The lowest π level of NLi⁹⁺ at R = 0.47, by local energies

In atomic units and in the 3D continuum, one electron has h = −∇²/2 − 7/r₁ − 3/r₂, with the two centres fixed 0.47 apart. Bound its lowest energy E with angular momentum 1 about the axis.

Final and intermediate bounds are rounded outwards (lower ones down, upper ones up), with their coefficients and those of P rounded in the safe direction. Gaps come from the printed bounds.

1. The united atom. Giving the centres 7/10 and 3/10 of the kinetic energy makes h an average of two atoms of charge 10, whose lowest level here has n = 2: E ≥ −10²/8 = −12.5.

2. Separation. Put ξ = (r₁ + r₂)/0.47, η = (r₂ − r₁)/0.47, x = (1 − η)/2 and ψ = ρe^(iφ)·(ξ + c)^σ·e^(βη − pξ)P(x), with σ = 4.7/(2p) − 2. Then hψ/ψ + 2p²/0.47² = (GP/P − f)/(2r₁r₂), where y = 1/(ξ + c),
f = σ[2pc + σ + 3 − 2(p(c² − 1) + c(σ + 1))y + (σ − 1)(c² − 1)y²] and GP = x(1 − x)(4(p² − β²)P + 4βP′ − P″) + (1 − 2x)((4β − 1.88)P − 2P′).
By Barta's inequality, P > 0 and GP ≥ P·max f prove that h, at angular momentum 1, is at least −2p²/R², with R the distance between the centres. P comes from the power series, and a polynomial is nonnegative on [0, 1] if its coefficients' running sums are. Here ρ and φ are cylindrical coordinates.
At p = 1.1, σ = 4.7/2.2 − 2 ≈ 0.13636, and c = 0.666 gives f ≤ 0.6275 − 0.0394y + 0.0656y² ≤ 0.6275 for 0 < y ≤ 1/1.666.
With β = 0.5, P = 1 − 0.26x + 0.36x² has GP − 0.6275P = 0.0125 + 0.01195x + 0.6013x² + 0.8544x³ − 1.3824x⁴, with running sums 0.0125, 0.02445, 0.62575, 1.48015, 0.09775.
So E ≥ −2·1.1²/0.47² ≥ −10.9552.
At p = 1.0878, σ = 4.7/2.1756 − 2 ≈ 0.16032, and c = 0.657 gives f ≤ 0.73584 − 0.04619y + 0.07652y² ≤ 0.73584 for 0 < y ≤ 1/1.657.
With β = 0.4, P = 1 − 0.508x + 0.387x² − 0.078x³ + 0.047x⁴ has GP − 0.73584P = 0.00016 + 0.00248208x + 0.00699099712x² + 0.0026011672x³ − 0.0035789224x⁴ + 0.23717442x⁵ − 0.19238206192x⁶, with running sums 0.00016, 0.00264208, 0.00963307712, 0.01223424432, 0.00865532192, 0.24582974192, 0.05344768.
So E ≥ −2·1.0878²/0.47² ≥ −10.7136.
At p = 1.087, σ = 4.7/2.174 − 2 ≈ 0.16191, and c = 0.656 gives f ≤ 0.74287 − 0.04630y + 0.07731y² ≤ 0.74311 for 0 < y ≤ 1/1.656.
With β = 0.5, P = 1 − 0.3116x + 0.3018x² − 0.0127x³ + 0.0354x⁴ + 0.0053x⁵ + 0.0036x⁶ has GP − 0.74311P = 0.00009 + 0.000037076x + 0.0001458004x² + 0.0011791954x³ + 0.000676104x⁴ − 0.0019646074x⁵ + 0.0689238964x⁶ − 0.0503986692x⁷ − 0.0134145936x⁸, with running sums 0.00009, 0.000127076, 0.0002728764, 0.0014520718, 0.0021281758, 0.0001635684, 0.0690874648, 0.0186887956, 0.005274202.
So E ≥ −2·1.087²/0.47² ≥ −10.6978.

3. A trial state. Take ρe^(iφ)·e^(−1.04ξ)Y with Y = 1 + 0.5η + 0.2η². The volume element is (ξ² − η²)dξ dη. So for charges Z₁ and Z₂ and a decay rate w in ξ, ⟨h⟩ = 2⟨w²(ξ² − 1) + (1 − η²)Y′²/Y² − R(Z₁ + Z₂)ξ − R(Z₁ − Z₂)η⟩/(R²⟨ξ² − η²⟩), with separate averages over ξ and η. The prefactor is harmonic, so it only changes the weights. The weight (ξ² − 1)e^(−2.08ξ) on ξ > 1 gives ⟨ξ⟩ = 8479/4004 and ⟨ξ²⟩ ≈ 5.072370. Also
Y² = 1 + η + 0.65η² + 0.2η³ + 0.04η⁴ and (1 − η²)Y′² = 0.25 + 0.4η − 0.09η² − 0.4η³ − 0.16η⁴.
The weight (1 − η²)Y² has mean 3967/5250 on |η| < 1, and gives ⟨η⟩ = 760/3967, ⟨η²⟩ = 2705/11901 and ⟨(1 − η²)Y′²/Y²⟩ = 764/3967. So
⟨h⟩ ≈ 2(1.04²·4.07237 + 0.1925889 − 4.7·2.117632 − 1.88·0.1915805)/(0.47²(5.072370 − 0.2272918)), and ⟨h⟩ ≤ −10.6809.

Result: −10.6978 ≤ E ≤ −10.6809. Relative to the trial state's total binding, 10.6809, the gaps are 17.0% (united atom), 2.6% (P of degree 2), 0.31% (P of degree 4) and 0.16% (P of degree 6). Numerical separation gives −10.6843 (uncertified), 0.0135 above the lower bound and 0.0034 below the upper. At p = 1.087, the best functions of ξ and η would have max f ≈ 0.737125 and min GP/P ≈ 0.744358 (uncertified), where the proof has 0.74311 for both.
With the centres' own energy 21/0.47, the total lies between 33.9830 and 34.0000, at least 40.108 above the separated limit −49/8.

Second case. One electron has h = −∇²/2 − 7/r₁ − 3/r₂, with the two centres fixed 0.94 apart.

1. The united atom. As in the last case.

2. Separation. Put ξ = (r₁ + r₂)/0.94, η = (r₂ − r₁)/0.94, x = (1 − η)/2 and ψ = ρe^(iφ)·(ξ + c)^σ·e^(βη − pξ)P(x), with σ = 9.4/(2p) − 2. Then hψ/ψ + 2p²/0.94² = (GP/P − f)/(2r₁r₂), where y = 1/(ξ + c),
f = σ[2pc + σ + 3 − 2(p(c² − 1) + c(σ + 1))y + (σ − 1)(c² − 1)y²] and GP = x(1 − x)(4(p² − β²)P + 4βP′ − P″) + (1 − 2x)((4β − 3.76)P − 2P′).
At p = 2.06, σ = 9.4/4.12 − 2 ≈ 0.28155, and c = 0.76 gives f ≤ 1.806 − 0.058y + 0.086y² ≤ 1.806 for 0 < y ≤ 1/1.76.
With β = 1, P = 1 − 0.8x + 1.2x² has GP − 1.806P = 0.034 + 0.1472x − 0.04912x² + 15.7728x³ − 15.56928x⁴, with running sums 0.034, 0.1812, 0.13208, 15.90488, 0.3356.
So E ≥ −2·2.06²/0.94² ≥ −9.6053.
At p = 2.009, σ = 9.4/4.018 − 2 ≈ 0.33947, and c = 0.74 gives f ≤ 2.1431 − 0.0559y + 0.1015y² ≤ 2.1445 for 0 < y ≤ 1/1.74.
With β = 1, P = 1 − 0.96x + 0.97x² − 0.33x³ + 0.3x⁴ has GP − 2.1445P = 0.0155 − 0.007356x + 0.07055996x² − 0.05856968x³ + 0.9594288x⁴ + 2.70692412x⁵ − 3.6432972x⁶, with running sums 0.0155, 0.008144, 0.07870396, 0.02013428, 0.97956308, 3.6864872, 0.04319.
So E ≥ −2·2.009²/0.94² ≥ −9.1356.
At p = 2.003, σ = 9.4/4.006 − 2 ≈ 0.34648, and c = 0.739 gives f ≤ 2.1853 − 0.0595y + 0.1028y² ≤ 2.1853 for 0 < y ≤ 1/1.739.
With β = 1, P = 1 − 0.973x + 0.946x² − 0.352x³ + 0.261x⁴ − 0.009x⁵ + 0.061x⁶ has GP − 2.1853P = 0.0007 + 0.0008129x + 0.000011172x² + 0.002846684x³ + 0.000885972x⁴ − 0.000326232x⁵ + 1.57068698x⁶ − 0.64991748x⁷ − 0.734930196x⁸, with running sums 0.0007, 0.0015129, 0.001524072, 0.004370756, 0.005256728, 0.004930496, 1.575617476, 0.925699996, 0.1907698.
So E ≥ −2·2.003²/0.94² ≥ −9.0811.

3. A trial state. Take ρe^(iφ)·e^(−1.87ξ)Y with Y = 1 + 1.1η + η² + 0.5η³. The weight (ξ² − 1)e^(−3.74ξ) on ξ > 1 gives ⟨ξ⟩ = 70519/44319 and ⟨ξ²⟩ ≈ 2.70178. Also
Y² = 1 + 2.2η + 3.21η² + 3.2η³ + 2.1η⁴ + η⁵ + 0.25η⁶ and (1 − η²)Y′² = 1.21 + 4.4η + 6.09η² + 1.6η³ − 5.05η⁴ − 6η⁵ − 2.25η⁶.
The weight (1 − η²)Y² has mean 9628/7875 on |η| < 1, and gives ⟨η⟩ = 1000/2407, ⟨η²⟩ = 8413/26477 and ⟨(1 − η²)Y′²/Y²⟩ = 2478/2407. So
⟨h⟩ ≈ 2(1.87²·1.70178 + 1.02950 − 9.4·1.59117 − 3.76·0.415455)/(0.94²(2.70178 − 0.317747)), and ⟨h⟩ ≤ −9.0562.

Result: −9.0811 ≤ E ≤ −9.0562. Relative to the trial state's total binding, 9.0562, the gaps are 38.0% (united atom), 6.1% (P of degree 2), 0.88% (P of degree 4) and 0.27% (P of degree 6). Numerical separation gives −9.0597 (uncertified). At p = 2.003, the best functions of ξ and η would have max f ≈ 2.17940 and min GP/P ≈ 2.20184 (uncertified), where the proof has 2.1853 for both.
With the centres' own energy 21/0.94, the total lies between 13.2593 and 13.2843, at least 19.3843 above the separated limit −49/8.